Enclosing the natural occupation numbers of SF

SF has a bond of 1.61 Å, with z pointing from S to F. Ĥ is the Coulomb Hamiltonian of 9 electrons (16 more are frozen) in 9 orbitals: 2π⁴ 7σ² 3π³ of Hartree–Fock (ROHF) in cc-pVTZ, and the 4 virtual combinations with the largest summed exchange integrals with them. Its rounded integrals define a finite-basis problem, not the continuum one. Energies are in mEh, with totals counted from E(ROHF) = −496.961 Eh. The spin-averaged Fock levels are 2π −707/−695, 7σ −661 (53% on F), 3π −397/−224, 4π 3191/3267 and 1δ 5772. Percentages are uncertified weights of orbitals on atoms and, below, of vectors in excitations i → a of the ROHF determinant (only the largest are listed).

ψ is the lowest of 2212 ²B₂ states (in C₂v), and n₁ ≥ … ≥ n₉ are the eigenvalues of its spin-summed one-electron density matrix. Given sharp floors L under its energy and β under the next level, bound them from the energies E and occupations of trial states φ: Ritz vectors in the Hartree–Fock determinant's Krylov spaces. Bounds are rounded outwards. Widths are taken from the printed bounds; other table entries, intermediate steps and diagnostics use unrounded values.

As an exception, sums of occupations come from their rounded bounds. The margin (±) from Weyl's inequality is rounded up.

The second ²B₂ level (99% 2π → 3π), rounded down, is β = 342. A verified Cholesky factorization of Ĥ − β plus a rank-one term proves that only ψ lies below it (this step needs the whole matrix, and is not timed below). A converged Temple bound gives L ≈ −46.329. By Eckart, the angle between φ and ψ has sin²θ ≤ (E − L)/(β − L). Half of any orbital's occupation is a probability, sin²α, and no measurement separates two states by more than their angle, so α moves by at most θ. By min–max this holds for each n_k.

Krylov 4 lies 0.16991 above L, so θ ≤ arcsin √(0.16991/388.329) ≈ 0.02092. Its n₆ = 0.00453 has α = 0.0476, so ψ's lies between 2 sin²(0.0476 − θ) and 2 sin²(0.0476 + θ), in [0.0014, 0.0094]. Its n₄ = 1.99432 has α = 1.5175, so ψ's lies between 2 sin²(1.5175 − θ) and 2 sin²(1.5175 + θ), in [1.9889, 1.9980]. Weyl's inequality with the trace distance gives only n₆ = 0.0045 ± 0.0419, which does not even prove it positive. The last column divides by the uncertified true n₆ = 0.00448.
φ | dimension | ms to find φ | E − L | θ ≤ | true θ (uncertified) | n₄ of φ | of ψ | n₆ of φ | of ψ | width/n₆
ROHF | 1 | <0.1 | 46.3 | 0.353 | 0.078 | 2 | [1.761, 2] | 0 | [0, 0.239] | 53
Krylov 2 | 2 | 6 | 3.79 | 0.0989 | 0.025 | 1.9954 | [1.957, 2] | 0.0026 | [0, 0.037] | 8.3
Krylov 4 | 4 | 11 | 0.170 | 0.0210 | 0.010 | 1.9943 | [1.9889, 1.9980] | 0.0045 | [0.0014, 0.0094] | 1.8
Krylov 6 | 6 | 17 | 0.0264 | 0.00825 | 0.0078 | 1.9943 | [1.9923, 1.9959] | 0.0045 | [0.0030, 0.0062] | 0.71
Krylov 8 | 8 | 23 | 0.0200 | 0.00718 | 0.0069 | 1.9943 | [1.9926, 1.9957] | 0.0045 | [0.0032, 0.0060] | 0.62
Krylov 12 | 12 | 35 | 0.00301 | 0.00279 | 0.0015 | 1.9943 | [1.9936, 1.9949] | 0.0045 | [0.0039, 0.0051] | 0.27
Krylov 16 | 16 | 47 | 4.56×10⁻⁵ | 0.000344 | 8.3×10⁻⁵ | 1.9942 | [1.99417, 1.99433] | 0.0045 | [0.00441, 0.00455] | 0.031

With Krylov 16's θ ≤ 0.000344:
occupation | φ's natural orbital | in φ | α | in ψ
n₁ | 88% 3π | 1.99998 | 1.56789 | [1.999978, 1.999987]
n₂ | 100% 7σ | 1.99987 | 1.56277 | [1.999859, 1.999882]
n₃ | 88% 2π | 1.99433 | 1.51754 | [1.99426, 1.99441]
n₄ | 100% 2π | 1.99425 | 1.51714 | [1.99417, 1.99433]
n₅ | 100% 3π | 1.00032 | 0.78556 | [0.9996, 1.0011]
n₆ | 100% 4π | 0.00448 | 0.04735 | [0.00441, 0.00455]
n₇ | 100% 4π | 0.00436 | 0.04669 | [0.00429, 0.00443]
n₈ | 100% 1δ | 0.00120 | 0.02454 | [0.001170, 0.001239]
n₉ | 100% 1δ | 0.00120 | 0.02452 | [0.001168, 0.001236]

The weak occupations, from n₆ on, add up to [0.01103, 0.01146], while 9 less the others gives [0.0102, 0.0122]. Between 0.02 and 1.98, a common rule for choosing active orbitals, lies n₅, and provably no others. Lowering L by 0.1 would widen n₆ to [0.0019, 0.0081], by 1 to [0, 0.020] and by 10 to [0, 0.085].